A sum of squares for the Hubbard model on an open chain of four sites

The operator cᵢσ removes an electron of spin σ, with nᵢσ = c†ᵢσcᵢσ and nᵢ = nᵢ↑ + nᵢ↓. Summing over both spins, over all sites and over the bonds 1–2, 2–3, 3–4, H = −Σ t(c†ᵢσcⱼσ + h.c.) + Σ U nᵢ↑nᵢ↓. There are N particles. Enclose the lowest eigenvalue E₀ for
  t = 2 on 2–3 and 1 elsewhere; U = 4; N = 4

Bounds are rounded outwards (lower ones down, upper ones up). Unless stated otherwise, percentages come from the rounded numbers as printed.

The aim is to write the energy as a constant plus squares A†A, whose means cannot be negative. H is unchanged by complex conjugation, ↑ ↔ ↓ and the site permutation (1 4)(2 3). Average the ground state over the group that these generate, and write ≃ between operators that then have equal means. Then H ≃ −8c†₁↑c₂↑ − 8c†₂↑c₃↑ + 8n₁↑n₁↓ + 8n₂↑n₂↓. Take
  A₁ = 6c₁↑ − 7c₂↑ + 8c₃↑ − 3n₁↓c₁↑ − 8n₂↓c₂↑
    A₁†A₁ = 36n₁↑ + 49n₂↑ + 64n₃↑ − 27n₁↑n₁↓ + 176n₂↑n₂↓ − (42c†₁↑c₂↑ − 48c†₁↑c₃↑ + 56c†₂↑c₃↑ − 21n₁↓c†₁↑c₂↑ + 24n₁↓c†₁↑c₃↑ + 48n₂↓c†₁↑c₂↑ + 64n₂↓c†₂↑c₃↑ − 24n₁↓n₂↓c†₁↑c₂↑ + h.c.) ≃ 36n₁↑ + 113n₂↑ − 84c†₁↑c₂↑ + 96c†₁↑c₃↑ − 112c†₂↑c₃↑ − 27n₁↑n₁↓ + 176n₂↑n₂↓ + 42n₁↑c†₁↓c₂↓ − 48n₁↑c†₁↓c₃↓ − 96n₂↑c†₁↓c₂↓ − 128n₂↑c†₂↓c₃↓ + 48n₁↑n₂↑c†₁↓c₂↓
  A₂ = c†₂↑ + 2c†₃↑ + 2c†₄↑ − n₃↓c†₃↑ − n₄↓c†₄↑
    A₂†A₂ = 9 − n₂↑ − 4n₃↑ − 3n₃↓ − 4n₄↑ − 3n₄↓ + 3n₃↑n₃↓ + 3n₄↑n₄↓ − (2c†₂↑c₃↑ + 2c†₂↑c₄↑ + 4c†₃↑c₄↑ − n₃↓c†₂↑c₃↑ − 2n₃↓c†₃↑c₄↑ − n₄↓c†₂↑c₄↑ − 2n₄↓c†₃↑c₄↑ + n₃↓n₄↓c†₃↑c₄↑ + h.c.) ≃ 9 − 7n₁↑ − 8n₂↑ − 8c†₁↑c₂↑ − 4c†₁↑c₃↑ − 4c†₂↑c₃↑ + 3n₁↑n₁↓ + 3n₂↑n₂↓ + 4n₁↑c†₁↓c₂↓ + 2n₁↑c†₁↓c₃↓ + 4n₂↑c†₁↓c₂↓ + 2n₂↑c†₂↓c₃↓ − 2n₁↑n₂↑c†₁↓c₂↓
  A₃ = c†₁↓c₂↓ − 3n₁↑n₁↓
    A₃†A₃ = n₂↓ + 9n₁↑n₁↓ − n₁↓n₂↓ − (3n₁↑c†₁↓c₂↓ + h.c.) ≃ n₂↑ + 9n₁↑n₁↓ − n₁↑n₂↑ − 6n₁↑c†₁↓c₂↓
  A₄ = 2n₂↓ − 2n₃↑ − 2c†₂↓c₃↓ + c†₃↑c₂↑ (a G condition, as squares of one-body operators are called)
    A₄†A₄ = n₂↑ + 4n₂↓ + 4n₃↑ + 4n₃↓ − n₂↑n₃↑ − 8n₂↓n₃↑ − 4n₂↓n₃↓ − (2c†₂↑c₃↑ + 4c†₂↓c₃↓ − 2n₂↓c†₂↑c₃↑ − 4n₃↑c†₂↓c₃↓ + 2c†₂↑c†₂↓c₃↓c₃↑ + h.c.) ≃ 13n₂↑ − 12c†₂↑c₃↑ − 5n₂↑n₃↑ − 8n₂↑n₃↓ + 12n₂↑c†₂↓c₃↓ − 4c†₂↑c†₂↓c₃↓c₃↑
  A₅ = 6c†₂↑c†₂↓ + 4c†₂↑c†₃↓ + c†₃↑c†₃↓ (a Q condition, as squares of pairs c†c† are called)
    A₅†A₅ = 53 − 52n₂↑ − 36n₂↓ − n₃↑ − 17n₃↓ + 36n₂↑n₂↓ + 16n₂↑n₃↓ + n₃↑n₃↓ − (4c†₂↑c₃↑ + 24c†₂↓c₃↓ − 24n₂↑c†₂↓c₃↓ − 4n₃↓c†₂↑c₃↑ − 6c†₂↑c†₂↓c₃↓c₃↑ + h.c.) ≃ 53 − 106n₂↑ − 56c†₂↑c₃↑ + 37n₂↑n₂↓ + 16n₂↑n₃↓ + 56n₂↑c†₂↓c₃↓ + 12c†₂↑c†₂↓c₃↓c₃↑
  (Σn − 4) ≃ −4 + 4n₁↑ + 4n₂↑, whose mean is 0
Let W = A₁†A₁ + 24A₂†A₂ + 23A₃†A₃ + 2A₄†A₄ + A₅†A₅ + 34(Σn − 4), and compare it with the energy term by term:
operator | coefficient in W | in 36H
c†₁↑c₂↑ | −84 + 24·(−8) = −276 | −288
c†₂↑c₃↑ | −112 + 24·(−4) + 2·(−12) − 56 = −288 | −288
n₁↑n₁↓ | −27 + 24·3 + 23·9 = 252 | 288
n₂↑n₂↓ | 176 + 24·3 + 37 = 285 | 288
n₁↑ | 36 + 24·(−7) + 34·4 = 4 | 0
c†₁↑c₃↑ | 96 + 24·(−4) = 0 | 0
n₂↑c†₁↓c₂↓ | −96 + 24·4 = 0 | 0
n₂↑ | 113 + 24·(−8) + 23 + 2·13 − 106 + 34·4 = 0 | 0
n₁↑c†₁↓c₂↓ | 42 + 24·4 + 23·(−6) = 0 | 0
n₁↑c†₁↓c₃↓ | −48 + 24·2 = 0 | 0
n₂↑c†₂↓c₃↓ | −128 + 24·2 + 2·12 + 56 = 0 | 0
n₁↑n₂↑c†₁↓c₂↓ | 48 + 24·(−2) = 0 | 0
n₁↑n₂↑ | 23·(−1) = −23 | 0
n₂↑n₃↓ | 2·(−8) + 16 = 0 | 0
n₂↑n₃↑ | 2·(−5) = −10 | 0
c†₂↑c†₂↓c₃↓c₃↑ | 2·(−4) + 12 = 4 | 0
1 | 24·9 + 53 + 34·(−4) = 133 | 0
So 36H ≃ W − 133 − 4n₁↑ − 12c†₁↑c₂↑ + 36n₁↑n₁↓ + 23n₁↑n₂↑ + 3n₂↑n₂↓ + 10n₂↑n₃↑ − 4c†₂↑c†₂↓c₃↓c₃↑. As ⟨W⟩ ≥ 0 and products of n's have means in [0, 1] and the other terms in [−½, ½], E₀ ≥ (−133 − 4 − 6 − 2)/36 = −145/36 ≥ −4.0278.

For an upper bound, take the product (unnormalized; a ket lists its sites' occupations 0, ↑, ↓ or 2, and its own creation operators stand in the order of those sites, ↑ before ↓):
  |2↑0⟩ + |20↑⟩ − 3|↑20⟩ − 4|↑↑↓⟩ + 5|↑↓↑⟩ − 3|↑02⟩ − |↓↑↑⟩ + |02↑⟩ − |0↑2⟩ on sites 1, 2 and 3, with ⟨c†₁↑c₂↑⟩ = ⟨c†₁↓c₂↓⟩ = 9/64, ⟨c†₂↑c₃↑⟩ = ⟨c†₂↓c₃↓⟩ = 7/16, ⟨n₁↑n₁↓⟩ = 1/32, ⟨n₂↑n₂↓⟩ = ⟨n₃↑n₃↓⟩ = 5/32
  |↑⟩ on site 4
The blocks are created one after another. Between two of them, hopping has mean 0, and densities are independent. This gives −4·(9/64) − 8·(7/16) = −65/16 from the hopping and 4·(1/32) + 8·(5/32) = 11/8 from the interaction. So ⟨H⟩ = −43/16 = −2.6875.

Hence −4.0278 ≤ E₀ ≤ −2.6875, a gap of 33% of the energy that the trial state gains by hopping (4.063). Numerically (uncertified) E₀ ≈ −3.1064, so the lower bound has 69% of the slack. Of the unrounded lower bound's slack in the ground state, in shares rounded to add up, the squares in turn hold 28%, 12%, 11%, 5%, 4%, and the leftover terms 40%.